The Hartree–Fock weight in triplet AlP, from energy moments

AlP has a bond of 2.22 Å, with z pointing from Al to P. Ĥ is the Coulomb Hamiltonian of 8 electrons (20 more are frozen) in 8 orbitals: 7σ² 8σ² 3π³ 9σ¹ of Hartree–Fock (ROHF) in cc-pVTZ, and the 3 virtual combinations closest to the STO-3G space. Its rounded integrals define a finite-basis problem, not the continuum one. Energies are in mEh, with totals counted from E(ROHF) = −582.611 Eh. The spin-averaged Fock levels are 7σ −727 (84% on P), 8σ −410 (68% on Al), 3π −296/−159, 9σ −171 (51% on P), 4π 244/252 and 10σ 480 (64% on Al). Percentages are uncertified weights of orbitals on atoms and, below, of vectors in excitations i → a of the ROHF determinant (only the largest are listed).

ψ is the lowest of 592 ³B₂ states (in C₂v), with energy E₀. Bound w = |⟨Φ|ψ⟩|², for the ROHF determinant Φ, from its Lanczos coefficients a_k (diagonal) and b_k, which encode its energy moments, and a sharp floor under the second level. Bounds are rounded outwards. Widths are taken from the printed bounds; other table entries, intermediate steps and diagnostics use unrounded values.

As exceptions, (V/D)², the share of the variance and the share of the slack come from the printed numbers.

The second ³B₂ level (86% 8σ → 9σ), rounded down, is β = 81. A verified Cholesky factorization of Ĥ − β plus a rank-one term proves that only ψ lies below it (this step needs the whole matrix, and is not timed below). So w is Φ's whole weight below 81. These are the heaviest excitations in ψ, each with the norm V and mean energy D of its part of ĤΦ, and the first-order weight (V/D)² (all uncertified):
excitation | coupling V | energy D | (V/D)² | weight in ψ
8σ 3π → 9σ 4π | 64 | 502 | 0.016 | 0.015
8σ² → 4π² | 79 | 867 | 0.0083 | 0.0079
8σ → 10σ | 72 | 708 | 0.010 | 0.0071
3π → 4π | 7 | 301 | 0.00054 | 0.0046
3π² → 4π² | 61 | 916 | 0.0044 | 0.0045

Their V² make up 52% of the variance, b₁² = 192.51². With a₁ = 0, Cantelli's inequality gives w ≥ 81²/(81² + 192.51²) ≈ 0.150. Next, a₂ = 1039.70, so the Ritz values are 519.85 ∓ √(519.85² + 192.51²) = −34.50 and 1074.20. As E₀ is below the first, averaging (Ĥ − 1074.20)² in Φ gives w ≤ (192.51² + 1074.20²)/1108.70² ≈ 0.969 (Gauss). For the other side, the pivots of the Lanczos matrix minus β start from d₁ = −81, with d₂ = 1039.70 − 81 + 192.51²/81 = 1416.2. Closing the chain with a* = β + b₂²/d₂ = 81 + 479.32²/1416.2 = 243.2 makes β an eigenvalue, with the levels −86.4, 81 and 1288.3 (Gauss–Radau) and the lowest eigenvector (1, −0.4487, 0.6525). No spectrum with these moments has less weight below β (Chebyshev–Markov–Stieltjes), so w ≥ 1/(1 + 0.4487² + 0.6525²) ≈ 0.614.

Repeating this for 10 steps (2 ms to find a_k and b_k), the lowest levels also enclose E₀ (Lehmann, Ritz). The last column uses the uncertified w = 0.94183:
k | a_k | b_k | d_k | a* | E₀ ≥ | E₀ ≤ | w ≥ | w ≤ | width/(1 − w)
1 | 0 | 193 | −81 | −377 | −457.6 | 0 | 0.150 | 1 | 15
2 | 1040 | 479 | 1416 | 243 | −86.4 | −34.4 | 0.614 | 0.969 | 6.1
3 | 1821 | 928 | 1577 | 627 | −52.1 | −38.8 | 0.829 | 0.959 | 2.2
4 | 2361 | 1264 | 1734 | 1002 | −44.9 | −39.9 | 0.897 | 0.955 | 1.0
5 | 2559 | 1345 | 1557 | 1243 | −42.9 | −40.5 | 0.921 | 0.951 | 0.52
6 | 2531 | 1087 | 1287 | 999 | −42.1 | −40.9 | 0.932 | 0.949 | 0.29
7 | 2194 | 1091 | 1195 | 1077 | −41.67 | −41.14 | 0.9372 | 0.9463 | 0.16
8 | 2450 | 1337 | 1374 | 1382 | −41.52 | −41.23 | 0.9396 | 0.9451 | 0.095
9 | 3120 | 1718 | 1737 | 1781 | −41.46 | −41.28 | 0.9408 | 0.9444 | 0.062
10 | 2950 | 1354 | 1169 | 1648 | −41.423 | −41.329 | 0.9414 | 0.9437 | 0.040

At k = 3, 87% of the slack is in the lower bound, whose spectrum puts 0.14 at 81. The true second level has 0.0073, and the heaviest excited levels have 0.0073 at 81 (86% 8σ → 9σ), 0.0077 at 286 (64% 3π → 4π) and 0.0049 at 643 (26% 8σ → 10σ), uncertified. Lowering β to 20 or −17 would leave w ≥ 0.601 or 0.171. Knowing E₀ = −41.40 would give Eckart's w ≥ 81/122.40 ≈ 0.661, and Gordon's w ≤ 1/(1 + (41.40/192.51)²) ≈ 0.956, and then [0.903, 0.950] at k = 2, [0.930, 0.947] at k = 3 and [0.9369, 0.9448] at k = 4.

Varying Al–P, with new orbitals each time:
Al–P | b₁ | a₂ | b₂ | β | w ≥ (Cantelli) | w at k = 2 | w later | heaviest excitation
1.90 Å | 199 | 1245 | 531 | 104 | 0.214 | [0.700, 0.977] | [0.9542, 0.9576] at k = 8 | 0.89% 8σ 3π → 9σ 4π
2.22 Å | 193 | 1040 | 479 | 81 | 0.150 | [0.614, 0.969] | [0.9408, 0.9444] at k = 9 | 1.5% 8σ 3π → 9σ 4π
2.60 Å | 169 | 904 | 383 | 102 | 0.268 | [0.746, 0.969] | [0.9397, 0.9442] at k = 8 | 1.5% 8σ² → 4π²
3.00 Å | 158 | 827 | 298 | 129 | 0.399 | [0.846, 0.967] | [0.9499, 0.9534] at k = 7 | 1.9% 8σ² → 4π²
3.60 Å | 152 | 777 | 214 | 141 | 0.463 | [0.901, 0.966] | [0.9552, 0.9601] at k = 5 | 2.2% 8σ² → 4π²